Where Temple's bound loses for ¹Σg⁺, ³Σu⁺ and ¹Σu⁺ in BHe₂⁷⁺ (line, R = 0.8 bohr)

Two electrons move in the continuum around fixed nuclei: He(1), B and He(2) lie on a line in that order, with spacing R, where R = 0.8. In atomic units Ĥ = h₁ + h₂ + 1/r₁₂, with h = −∇²/2 − 2/r_He(1) − 5/r_B − 2/r_He(2). Energies omit the nuclear repulsion, 2·10/0.8 + 4/1.6 = 27.5. The point group is D∞h, of whose rotations about the z axis only multiples of 45° are used to sort the states. In each of the sectors ¹Σg⁺ (totally symmetric), ³Σu⁺ (transforming like z) and ¹Σu⁺, the levels are E₀ ≤ E₁ ≤ …, with each multiplet counted once. How is a trial function's residual spread over kinetic energy, and what does weighting it gain?

Bounds are rounded outwards (lower ones and ρ down, upper ones up), and gaps and percentages come from the printed numbers. Gaps, w and w·m are rounded up, and shares of ‖r‖² down.

Certified lower bounds on the levels of h include −17.521 (1σg), −9.006 (1σu), −7.767 (2σg), −5.016 (3σg), −4.085 (2σu) and −2.870 (3σu). Their sums bound the levels of Ĥ, as the repulsion is positive. Bazley's projection, 1/r₁₂ ≥ (Q r₁₂ Q)⁻¹ with Q spanned by the pairs of 42 orbitals, restores part of it:

sector | some low configurations without repulsion | Bazley's E₀ ≥ | Bazley's E₁ ≥
¹Σg⁺ | (1σg)² −35.042, 1σg 2σg −25.288, 1σg 3σg −22.537 | −32.341 | −23.931
³Σu⁺ | 1σg 1σu −26.527, 1σg 2σu −21.606, 1σg 3σu −20.391 | −25.283 | −20.891
¹Σu⁺ | 1σg 1σu −26.527, 1σg 2σu −21.606, 1σg 3σu −20.391 | −25.116 | −20.847

For a normalized ψ of K symmetrized correlated Gaussians, λ = ⟨Ĥ⟩ is an upper bound and r = (Ĥ − λ)ψ is the residual. If λ < ρ ≤ E₁, then (Ĥ − E₀)(Ĥ − ρ) ≥ 0, which gives Temple's E₀ ≥ λ − ‖r‖²/(ρ − λ). Even with half its kinetic energy, h is certified to stay above −32. So with T the electrons' kinetic energy and any s > 0, Ĥ + c ≥ (T + s)/2 for c = 64 + s/2. Dividing the product by Ĥ + c discounts the residual's short wavelengths, and gives the weighted bound E₀ ≥ λ − μ(ρ + c)/(ρ − λ) for a certified μ ≥ 2⟨r|(T + s)⁻¹|r⟩. Both norms are rounded up far enough to cover the rounding of λ.

Both norms come from m(t) = ⟨r|exp(−tT)|r⟩, in which kinetic energies above about 1/t are damped: ‖r‖² = m(0), and μ must be at least 2∫exp(−st)m(t)dt over t > 0. That integrand is convex, so trapezoids overestimate it, and any μ ≥ Σ w·m will do. The weight w is exp(−st) times the lengths of the intervals beside t, with 2/s for the unbounded one. Each sector's first table has m for several bases, and that sum for the largest, all rounded up. Its second compares some smaller bases' gaps with their error, estimated by the height δ of their λ above the best one.

¹Σg⁺ has ρ = −23.931, s = 20 and c = 74:

t | m, K = 8 | m, K = 32 | m, K = 128 | w | w·m
0 | 104 | 17.2 | 2.93 | 2.00×10⁻⁷ | 5.86×10⁻⁷
2×10⁻⁷ | not computed | not computed | 0.196 | 1.00×10⁻⁶ | 1.96×10⁻⁷
1×10⁻⁶ | not computed | not computed | 0.0483 | 4.80×10⁻⁶ | 2.32×10⁻⁷
5×10⁻⁶ | not computed | 1.82 | 0.0139 | 1.90×10⁻⁵ | 2.65×10⁻⁷
2×10⁻⁵ | not computed | 0.797 | 0.00419 | 9.50×10⁻⁵ | 3.99×10⁻⁷
0.0001 | 20.8 | 0.335 | 0.00116 | 0.000480 | 5.57×10⁻⁷
0.0005 | 6.51 | 0.0867 | 0.000328 | 0.00189 | 6.20×10⁻⁷
0.002 | 2.11 | 0.0235 | 9.32×10⁻⁵ | 0.00913 | 8.51×10⁻⁷
0.01 | 0.378 | 0.00436 | 1.50×10⁻⁵ | 0.0393 | 5.90×10⁻⁷
0.05 | 0.0554 | 0.000519 | 1.06×10⁻⁶ | 0.0516 | 5.47×10⁻⁸

The sum is at most 4.36×10⁻⁶. With μ = 4.36×10⁻⁶ and λ = −32.0803971 the gap is 4.36×10⁻⁶·50.069/8.1493971 ≤ 0.0000268, against Temple's 2.93/8.1493971 ≤ 0.360. So E₀ ∈ [−32.0804239, −32.0803971].

K | λ | δ | ‖r‖² | μ | Temple gap/δ | weighted gap/δ
2 | −31.537 | 0.543 | 299 | 1.12 | 72 | 14
4 | −31.931 | 0.149 | 205 | 0.311 | 172 | 13
8 | −32.050 | 0.0304 | 104 | 0.0699 | 421 | 14
16 | −32.0768 | 0.00360 | 46.1 | 0.00867 | 1572 | 15
32 | −32.08004 | 0.000357 | 17.2 | 0.000934 | 5912 | 16

³Σu⁺ has ρ = −20.891, s = 20 and c = 74:

t | m, K = 16 | m, K = 64 | m, K = 256 | w | w·m
0 | 38.1 | 6.75 | 1.62 | 2.00×10⁻⁷ | 3.24×10⁻⁷
2×10⁻⁷ | not computed | not computed | 0.0795 | 1.00×10⁻⁶ | 7.95×10⁻⁸
1×10⁻⁶ | not computed | 1.37 | 0.0104 | 4.80×10⁻⁶ | 5.00×10⁻⁸
5×10⁻⁶ | not computed | 0.388 | 0.00313 | 1.90×10⁻⁵ | 5.95×10⁻⁸
2×10⁻⁵ | 11.6 | 0.158 | 0.00133 | 9.50×10⁻⁵ | 1.27×10⁻⁷
0.0001 | 3.63 | 0.0505 | 0.000503 | 0.000480 | 2.42×10⁻⁷
0.0005 | 1.30 | 0.0158 | 0.000193 | 0.00189 | 3.65×10⁻⁷
0.002 | 0.414 | 0.00499 | 6.80×10⁻⁵ | 0.00913 | 6.21×10⁻⁷
0.01 | 0.111 | 0.000941 | 1.18×10⁻⁵ | 0.0393 | 4.64×10⁻⁷
0.05 | 0.0176 | 9.98×10⁻⁵ | 8.26×10⁻⁷ | 0.0516 | 4.27×10⁻⁸

The sum is at most 2.38×10⁻⁶. With μ = 2.38×10⁻⁶ and λ = −25.2484597 the gap is 2.38×10⁻⁶·53.109/4.3574597 ≤ 0.0000291, against Temple's 1.62/4.3574597 ≤ 0.372. So E₀ ∈ [−25.2484888, −25.2484597].

K | λ | δ | ‖r‖² | μ | Temple gap/δ | weighted gap/δ
1 | −23.158 | 2.09 | 184 | 2.94 | 39 | 33
2 | −24.624 | 0.624 | 184 | 0.990 | 79 | 23
4 | −25.029 | 0.219 | 130 | 0.315 | 143 | 18
8 | −25.200 | 0.0485 | 79.3 | 0.0947 | 379 | 24
32 | −25.2474 | 0.00106 | 19.1 | 0.00255 | 4136 | 29

¹Σu⁺ has ρ = −20.847, s = 20 and c = 74:

t | m, K = 16 | m, K = 64 | m, K = 256 | w | w·m
0 | 37.5 | 6.40 | 1.88 | 2.00×10⁻⁷ | 3.76×10⁻⁷
2×10⁻⁷ | not computed | not computed | 0.103 | 1.00×10⁻⁶ | 1.03×10⁻⁷
1×10⁻⁶ | not computed | not computed | 0.0173 | 4.80×10⁻⁶ | 8.31×10⁻⁸
5×10⁻⁶ | not computed | 0.411 | 0.00463 | 1.90×10⁻⁵ | 8.80×10⁻⁸
2×10⁻⁵ | 11.1 | 0.194 | 0.00175 | 9.50×10⁻⁵ | 1.67×10⁻⁷
0.0001 | 4.11 | 0.0659 | 0.000581 | 0.000480 | 2.79×10⁻⁷
0.0005 | 1.75 | 0.0175 | 0.000200 | 0.00189 | 3.78×10⁻⁷
0.002 | 0.580 | 0.00563 | 7.82×10⁻⁵ | 0.00913 | 7.14×10⁻⁷
0.01 | 0.129 | 0.00117 | 1.85×10⁻⁵ | 0.0393 | 7.28×10⁻⁷
0.05 | 0.0207 | 0.000133 | 1.76×10⁻⁶ | 0.0516 | 9.09×10⁻⁸

The sum is at most 3.01×10⁻⁶. With μ = 3.01×10⁻⁶ and λ = −25.0318388 the gap is 3.01×10⁻⁶·53.153/4.1848388 ≤ 0.0000383, against Temple's 1.88/4.1848388 ≤ 0.450. So E₀ ∈ [−25.0318771, −25.0318388].

K | λ | δ | ‖r‖² | μ | Temple gap/δ | weighted gap/δ
1 | −22.930 | 2.10 | 193 | 3.02 | 44 | 37
2 | −24.411 | 0.621 | 189 | 0.990 | 85 | 24
4 | −24.832 | 0.200 | 133 | 0.303 | 167 | 20
8 | −24.981 | 0.0508 | 82.4 | 0.101 | 392 | 26
32 | −25.0307 | 0.00114 | 19.0 | 0.00275 | 3984 | 31

At most 2.72 m(t) of ‖r‖² can lie at kinetic energies T < 1/t, so the rest lies higher. That share is shown for the largest basis, using a lower bound on its ‖r‖². The table also gives the factors by which the error and the two norms fall as K grows, and the enclosure's width relative to the ionization energy (the ion's ground energy, from a separate trial function, less this level's upper bound: −17.519 + 32.080 = 14.561 for ¹Σg⁺, −17.519 + 25.248 = 7.729 for ³Σu⁺, −17.519 + 25.031 = 7.512 for ¹Σu⁺).

sector | share of ‖r‖² | K | δ falls by | μ by | ‖r‖² by | width | seconds for the largest basis
¹Σg⁺ | 1 − 2.72·0.196/2.92 ≥ 81% at T > 5000000 | 8 → 32 | 85 | 75 | 6.0 | 0.00018% | 8.9
³Σu⁺ | 1 − 2.72·0.0795/1.61 ≥ 86% at T > 5000000 | 4 → 32 | 207 | 124 | 6.8 | 0.00038% | 34
¹Σu⁺ | 1 − 2.72·0.103/1.87 ≥ 85% at T > 5000000 | 4 → 32 | 175 | 110 | 7.0 | 0.00051% | 33